Exactly solvable pieces for the SU(3) Heisenberg model on the trillium lattice

SU(3) spins, each with three colours, sit on the infinite trillium lattice (a chiral cubic net with three triangles at each site). Its 3D cell has four sites (A1 to A4), and A2(0,0,−1) is A2 shifted by (0,0,−1) cells. Each cell's twelve bonds are equivalent, with J = 1: A1–A2, A1–A2(0,0,−1), A1–A3, A1–A3(0,1,0), A1–A4, A1–A4(1,0,0), A2–A3, A2–A3(1,0,0), A2–A4(1,0,1), A2–A4(1,−1,1), A3–A4(0,−1,0), A3–A4(0,−1,1).
H = Σ J Pᵢⱼ counts each bond once, and Pᵢⱼ swaps two sites' colours. Bound the ground-state energy per site, e.

Decimal bounds are rounded outwards (lower ones down, upper ones up). Gaps and percentages come from the printed numbers.

Let p be the mean of ⟨P⟩ over the bonds. There are 3 bonds per site, so e = 3p. An operator inequality on a small piece, averaged over its symmetry copies, constrains p in any state. Minimizing e under such constraints gives a lower bound. A piece's sites are numbered as listed. The sum C of all swaps within a set equals Σ (column − row) over the boxes of its Young diagram, which has at most three rows, and subsets' diagrams combine by the Littlewood–Richardson rule. Diagrams are given by row lengths, in the order of the C terms.

Single bonds allow −1 ≤ p ≤ 1, so e ≥ −3, with the optimum p = −1.

Stars.
(a) On the six-arm star {A1, A2, A3, A4, A2(0,0,−1), A3(0,1,0), A4(1,0,0)}, P₁₂+P₁₃+P₁₄+P₁₅+P₁₆+P₁₇ = C(1…7) − C(2…7) has minimum −2, at [3,3,1] [3,3] (C = 1, 3), [4,2,1] [4,2] (C = 3, 5) and [5,1,1] [5,1] (C = 7, 9), and next −1. Its six bonds give 6p ≥ −2, which the last optimum's −6 violates.
By (a), e = (1/2)(6p) ≥ −1, now at p = −1/3.

Simplices gain nothing, as p = −1/3 still satisfies the one inequality kept for these pieces: 3p ≥ −3, from equal weights on the triangle {A1, A2, A3}.

Pieces with weighted inner bonds gain nothing, as p = −1/3 still satisfies both inequalities kept for these pieces: −3p ≥ −3, from weights 1 (2–3) and −2 (1–2, 1–3) on the triangle {A1, A2, A3}; and 3p ≥ −3, from weights 2 (1–2, 1–3) and −1 (2–3) on the triangle {A1, A2, A3}.

Trial states give upper bounds.
A group of n sites, antisymmetrized in n colours, has P = −1 inside. Between groups of n and m sites with s colours in common, ⟨P⟩ = s/(nm).
Colour {A1, A4, A3(0,1,0)} with 1,2,3, {A2, A3(1,0,0), A4(1,−1,1)} with 1,2,3, {A1(0,0,1), A2(0,0,1), A3(0,0,1)} with 1,2,3 and {A4(0,0,1), A1(−1,1,0), A2(−1,1,0)} with 1,2,3, and repeat by (1,0,0), (0,2,−1) and (0,1,1). Then p = (11 × (−1) + 25 × 1/3)/36 = −2/27, so e ≤ −2/9 < −0.2222.
Random colours have e = 1, and the trial state gains 11/9 on that.

Each row keeps the pieces above it, except in the last column. Gaps run from the exact fractions above to the −2/9 of the trial state, relative to that gain.
pieces added | inequalities kept for these pieces (the strongest for each left side) | e ≥ | gap | e ≥ from these and single bonds
single bonds | 2 | −3.0000 | 227% | −3.0000
stars | 1 | −1.0000 | 64% | −1.0000
simplices | 1 | −1.0000 | 64% | −3.0000
pieces with weighted inner bonds | 2 | −1.0000 | 64% | −3.0000

So −1.0000 ≤ e ≤ −0.2222.

With unweighted pieces alone, the bound depends on the number of colours as follows:
colours | inequalities that decide | e ≥
2 | 3p ≥ 0 (triangle) | 0
3 | 6p ≥ −2 (six-arm star) | −1
4 | 6p ≥ −3 (six-arm star) | −3/2
5 | 6p ≥ −4 (six-arm star) | −2
6 | 6p ≥ −5 (six-arm star) | −5/2
8 | p ≥ −1 (bond) | −3